Handy–Bessis bounds for the potential 10/r³ − 1/r + 3r + 0.25r² (five dimensions, ℓ = 0)

A particle in five dimensions has H = ½p² + V(r), with V = 10/r³ − 1/r + 3r + 0.25r² and ħ = m = 1. Its angular momentum is ℓ = 0. Bound the lowest level of this sector, E₀.

Bounds, including derived ones, are rounded outwards (lower ones down, upper ones up). Widths and widening factors come from the printed numbers.

The reduced radial function u obeys −0.5u″ + Uu = Eu, with U = 10r⁻³ + r⁻² − r⁻¹ + 3r + 0.25r², and vanishes at the origin faster than any power. The lowest state has no node, so μₜ = ∫rᵗu dr are the moments of a positive measure. For a test function h, (H − E)h = R with
  R = −0.5h″ + (0.25r² + 3r − r⁻¹ + r⁻² + 10r⁻³ − E)h.
At E = E₀, ∫Ru dr = 0. Taking h = rᵗ for any integer t gives
  0.25μₜ₊₂ + 3μₜ₊₁ − Eμₜ − μₜ₋₁ − 0.5(t + 1)(t − 2)μₜ₋₂ + 10μₜ₋₃ = 0
With μ₀ = 1, in terms of E, μ₁, μ₋₁, μ₂ and μ₋₂,
  μ₋₃ = 0.1E − 0.3μ₁ + 0.1μ₋₁ − 0.025μ₂ − 0.1μ₋₂
  μ₋₄ = −0.3 − 0.025μ₁ + 0.1Eμ₋₁ + 0.1μ₋₂
  μ₃ = 4 + 4Eμ₁ − 4μ₋₁ − 12μ₂ − 40μ₋₂
  μ₋₅ = (−34 + 4E − 14μ₁ − 116μ₋₁ + 8Eμ₋₁ − μ₂ + 4μ₋₂ + 40Eμ₋₂)/400

Their Hankel matrix must be positive, also when weighted by r. Where that fails, some h has R > 0, which the integral above forbids at E₀. At E = 8.2,
  h = 100r² − 860r + 2412 − 2340r⁻¹ + 800r⁻² + r⁻³
  h″ = 200 − 4680r⁻³ + 4800r⁻⁴ + 12r⁻⁵
  R = 25r⁴ + 85r³ − 2797r² + 13603r − 25738.4 + 19316.25r⁻¹ − 10405r⁻² + 23311.8r⁻³ − 25001r⁻⁴ + 7995r⁻⁵ + 10r⁻⁶
R is positive for r > 0, with minimum 1.7 at r ≈ 1.80. As h > 0 too, the local energy E + R/h exceeds E, and E₀ > 8.2 (Barta).
At E = 8.6,
  h = 20r³ − 160r² + 440r − 481 + 230r⁻¹ − 40r⁻² + r⁻⁴
  h″ = 120r − 320 + 460r⁻³ − 240r⁻⁴ + 20r⁻⁶
  R = 5r⁵ + 20r⁴ − 542r³ + 2555.75r² − 5049.5r + 4576.6 − 2777r⁻¹ + 4033.25r⁻² − 4767r⁻³ + 2371.4r⁻⁴ − 401r⁻⁵ − 9r⁻⁶ + 10r⁻⁷
R is positive for r > 0, with minimum 0.76 at r ≈ 1.76. Also h > 0, so E₀ > 8.6.
The table has the best bounds found as more moments are used, each with an exactly checked h. Diagonalization guides the search for E. The interval's width is relative to the first excitation energy in this sector, E₁ − E₀ ≈ 2.82.

moments | matrix size | E₀ | width | seconds
r⁻⁴ to r² | 4 | ≥ 7.6 | — | 0.02
r⁻⁵ to r³ | 5 | ≥ 7.8 | — | 0.02
r⁻⁶ to r⁴ | 6 | ≥ 8.2 | — | 0.04
r⁻⁷ to r⁵ | 7 | [8.75, 14.7] | 2.1 | 0.06
r⁻⁸ to r⁶ | 8 | [8.75, 9.51] | 0.27 | 0.05
r⁻⁹ to r⁷ | 9 | [9.03, 9.43] | 0.14 | 0.06
r⁻¹¹ to r⁹ | 11 | [9.10, 9.217] | 0.041 | 0.1
r⁻¹³ to r¹¹ | 13 | [9.179, 9.201] | 0.0078 | 0.1
r⁻¹⁵ to r¹³ | 15 | [9.1872, 9.1915] | 0.0015 | 0.2
r⁻¹⁷ to r¹⁵ | 17 | [9.1875, 9.18855] | 3.7×10⁻⁴ | 0.3
r⁻²¹ to r¹⁹ | 21 | [9.188207, 9.188243] | 1.3×10⁻⁵ | 0.5

With moments from r⁻¹¹ to r⁹: leaving out the matrix weighted by r widens the interval to [8.71, 9.62], by a factor of 7.8.

Let E* be the lowest level for ℓ = 1. With test functions h,
  R = −0.5h″ + (0.25r² + 3r − r⁻¹ + 3r⁻² + 10r⁻³ − E)h
  0.25μₜ₊₂ + 3μₜ₊₁ − Eμₜ − μₜ₋₁ − 0.5(t + 2)(t − 3)μₜ₋₂ + 10μₜ₋₃ = 0
  μ₋₃ = 0.1E − 0.3μ₁ + 0.1μ₋₁ − 0.025μ₂ − 0.3μ₋₂
  μ₋₄ = −0.3 − 0.02E + 0.035μ₁ − 0.02μ₋₁ + 0.1Eμ₋₁ + 0.005μ₂ + 0.16μ₋₂
  μ₃ = 4 + 4Eμ₁ − 12μ₋₁ − 12μ₂ − 40μ₋₂
At E = 9.2,
  h = 20r³ − 160r² + 450r − 519.5 + 258r⁻¹ − 40r⁻² + r⁻⁴
  h″ = 120r − 320 + 516r⁻³ − 240r⁻⁴ + 20r⁻⁶
  R = 5r⁵ + 20r⁴ − 551.5r³ + 2672.125r² − 5474r + 4973.4 − 2224.1r⁻¹ + 3051.75r⁻² − 4636r⁻³ + 2570.8r⁻⁴ − 401r⁻⁵ − 7r⁻⁶ + 10r⁻⁷
R is positive for r > 0, with minimum 0.75 at r ≈ 1.87. Also h > 0, so E* > 9.2.
Moments from r⁻²¹ to r¹⁹ put E* in [9.803727, 9.803767], and E* − E₀ in [0.615484, 0.615560].